Order of two Bloch levels at X in a tetragonal lattice with space group P4₃

A particle in the infinite continuum has H = −∇² + V, with

V = 0.2 C₁ + 0.2 C₂
C₁ = sin x cos z − sin y sin z
C₂ = sin(x + y) sin z − sin(x − y) cos z

The coordinates are the phases bᵢ·r of the cell's reciprocal basis, so ∇² = ∂x² + ∂y² + 1.5∂z², with energies in units of ħ²b₁²/2m. Reciprocal vectors G = (h, j, l) have integer entries, and |G|² = h² + j² + 1.5l².

At Bloch vector k = (1/2, 0, 0), sector A is odd under (x, y, z) → (−x, −y, z + π). Sector B is even under (−x, −y, z + π). Bound their lowest levels, E_A and E_B, and Δ = E_B − E_A.

Bounds and percentage ranges are rounded outwards (lower limits down, upper ones up), and each term in a sum's upper bound is rounded up. Percentages, and bounds on Δ for this V, come from the printed numbers.

Term by term V ≥ −(0.2×2 + 0.2×2) = −0.8, and subdividing the cell proves V ≥ v = −0.466.

Sector A has symmetrized waves of kinetic energy 0.25, 1.25, 1.25, …, of which eight are needed.

function | kinetic energy t | mean square
f₁ = sin(x/2) | 0.25 | 1/2
f₂ = cos(x/2) cos z | 1.75 | 1/4
f₃ = cos(x/2 + y) sin z | 2.75 | 1/4
f₄ = cos(x/2 − y) cos z | 2.75 | 1/4
f₅ = cos(x/2 − y) sin z | 2.75 | 1/4
f₆ = cos(3x/2) cos z | 3.75 | 1/4
f₇ = cos(3x/2 + y) sin z | 4.75 | 1/4
f₈ = cos(3x/2 − y) cos z | 4.75 | 1/4

C₁f₁ = (1/2) f₂ + (1/2) f₃ − (1/2) f₅ − (1/2) f₆
C₂f₁ = (1/2) f₃ − (1/2) f₄ − (1/2) f₇ + (1/2) f₈
Vf₁ = 0.1 f₂ + 0.2 f₃ − 0.1 f₄ − 0.1 f₅ − 0.1 f₆ − 0.1 f₇ + 0.1 f₈

So f₁ has energy θ = 0.25, and squared couplings (after normalization) w₂ = 0.1²/2 = 0.005, w₃ = 0.2²/2 = 0.02, w₄ = 0.1²/2 = 0.005, w₅ = 0.1²/2 = 0.005, w₆ = 0.1²/2 = 0.005, w₇ = 0.1²/2 = 0.005 and w₈ = 0.1²/2 = 0.005. Orthogonal to f₁, H ≥ t + v ≥ 1.25 − 0.466 = 0.784. By the Schur complement, any E below 0.784 with Σ w/(t + v − E) ≤ θ − E is a lower bound. At E = 0.226 the sum is 0.005/1.058 + 0.03/2.058 + 0.005/3.058 + 0.01/4.058 ≤ 0.0048 + 0.0146 + 0.0017 + 0.0025 = 0.0236, and θ − E = 0.024, so E_A ≥ 0.226. Temple's inequality, with variance Σw = 0.05 and the second level at least 0.784, gives 0.25 − 0.05/0.534 ≥ 0.156. V averages 0 in f₃, so f₁ + u f₃ has energy (0.25 + 0.2 u + 1.375 u²)/(1 + 0.5 u²), and u = −0.08 gives E_A ≤ 0.243.

Sector B starts at t = 0.25, 1.25, 1.25, …, of which eight are needed.

function | t | mean square
g₁ = cos(x/2) | 0.25 | 1/2
g₂ = sin(x/2) cos z | 1.75 | 1/4
g₃ = sin(x/2 + y) sin z | 2.75 | 1/4
g₄ = sin(x/2 − y) sin z | 2.75 | 1/4
g₅ = sin(x/2 − y) cos z | 2.75 | 1/4
g₆ = sin(3x/2) cos z | 3.75 | 1/4
g₇ = sin(3x/2 + y) sin z | 4.75 | 1/4
g₈ = sin(3x/2 − y) cos z | 4.75 | 1/4

C₁g₁ = (1/2) g₂ − (1/2) g₃ + (1/2) g₄ + (1/2) g₆
C₂g₁ = (1/2) g₃ − (1/2) g₅ + (1/2) g₇ − (1/2) g₈
Vg₁ = 0.1 g₂ + 0.1 g₄ − 0.1 g₅ + 0.1 g₆ + 0.1 g₇ − 0.1 g₈

Here θ = 0.25, and w₂ = 0.1²/2 = 0.005, w₄ = 0.1²/2 = 0.005, w₅ = 0.1²/2 = 0.005, w₆ = 0.1²/2 = 0.005, w₇ = 0.1²/2 = 0.005 and w₈ = 0.1²/2 = 0.005. E must stay below 1.25 − 0.466 = 0.784. At E = 0.236 the sum is 0.005/1.048 + 0.01/2.048 + 0.005/3.048 + 0.01/4.048 ≤ 0.0048 + 0.0049 + 0.0017 + 0.0025 = 0.0139, and θ − E = 0.014, so E_B ≥ 0.236. Temple's inequality, with variance Σw = 0.03, gives 0.25 − 0.03/0.534 ≥ 0.193. V averages 0 in g₂, so g₁ + u g₂ has energy (0.25 + 0.1 u + 0.875 u²)/(1 + 0.5 u²), and u = −0.067 gives E_B ≤ 0.247.

So far −0.007 ≤ Δ ≤ 0.021, which leaves the order open. Now let P project on a sector's n functions of least kinetic energy, listed above or not. Ritz's upper bound ignores the rest. Schur's lower bound keeps the couplings to them, but lowers V to −0.466 among them. Aronszajn's lowers W = V + 0.466 ≥ 0 to WP(PWP)⁻¹PW, and also bounds the second level, which Temple's inequality needs.

sector | n | Ritz (upper) | Schur | Aronszajn | Temple | (upper − best lower)/splitting | time
A | 1 | 0.250 | 0.226 | 0.227 | 0.156 | 291% | 4 ms
A | 3 | 0.250 | 0.226 | 0.227 | 0.195 | 291% | 6 ms
A | 10 | 0.2348 | 0.2306 | 0.2306 | 0.2193 | 53% | 5 ms
A | 24 | 0.231115 | 0.231076 | 0.231077 | 0.230821 | 0.48% | 6 ms
A | 53 | 0.2310865 | 0.2310783 | 0.2310784 | 0.2310028 | 0.10% | 13 ms
A | 122 | 0.23107873 | 0.23107872 | 0.23107872 | 0.23107864 | 0.00013% | 37 ms
B | 1 | 0.250 | 0.236 | 0.236 | 0.193 | 177% | 4 ms
B | 3 | 0.250 | 0.236 | 0.236 | 0.215 | 177% | 4 ms
B | 10 | 0.2427 | 0.2385 | 0.2385 | 0.2266 | 53% | 4 ms
B | 24 | 0.239005 | 0.238983 | 0.238983 | 0.238845 | 0.28% | 6 ms
B | 53 | 0.2389871 | 0.2389842 | 0.2389842 | 0.2389549 | 0.037% | 11 ms
B | 122 | 0.23898437 | 0.23898436 | 0.23898436 | 0.23898433 | 0.00013% | 31 ms

Hence 0.00790563 ≤ Δ ≤ 0.00790565, and A is lower. Among all the levels at this k (uncertified), E_A is band 1 and E_B is band 2.

First-order perturbation theory gives Δ = 0, missing the splitting. Second order gives 0.25 − 0.005/1.5 − 0.03/2.5 − 0.005/3.5 − 0.01/4.5 ≈ 0.231015873 for A, which is provably too low, by 0.79% to 0.80% of |Δ|. For B it gives 0.25 − 0.005/1.5 − 0.01/2.5 − 0.005/3.5 − 0.01/4.5 ≈ 0.239015873, which is provably too high, by about 0.40% of |Δ|.

By Hellmann–Feynman, ⟨C⟩ is a level's slope in that term's amplitude. Every term has mean 0 in f₁ and g₁. The means in the converged states are uncertified.

term | mean in state A | in state B
C₁ | −0.11 | −0.07
C₂ | −0.08 | −0.04

Removing any one term leaves a proved |Δ| ≤ 0.000001.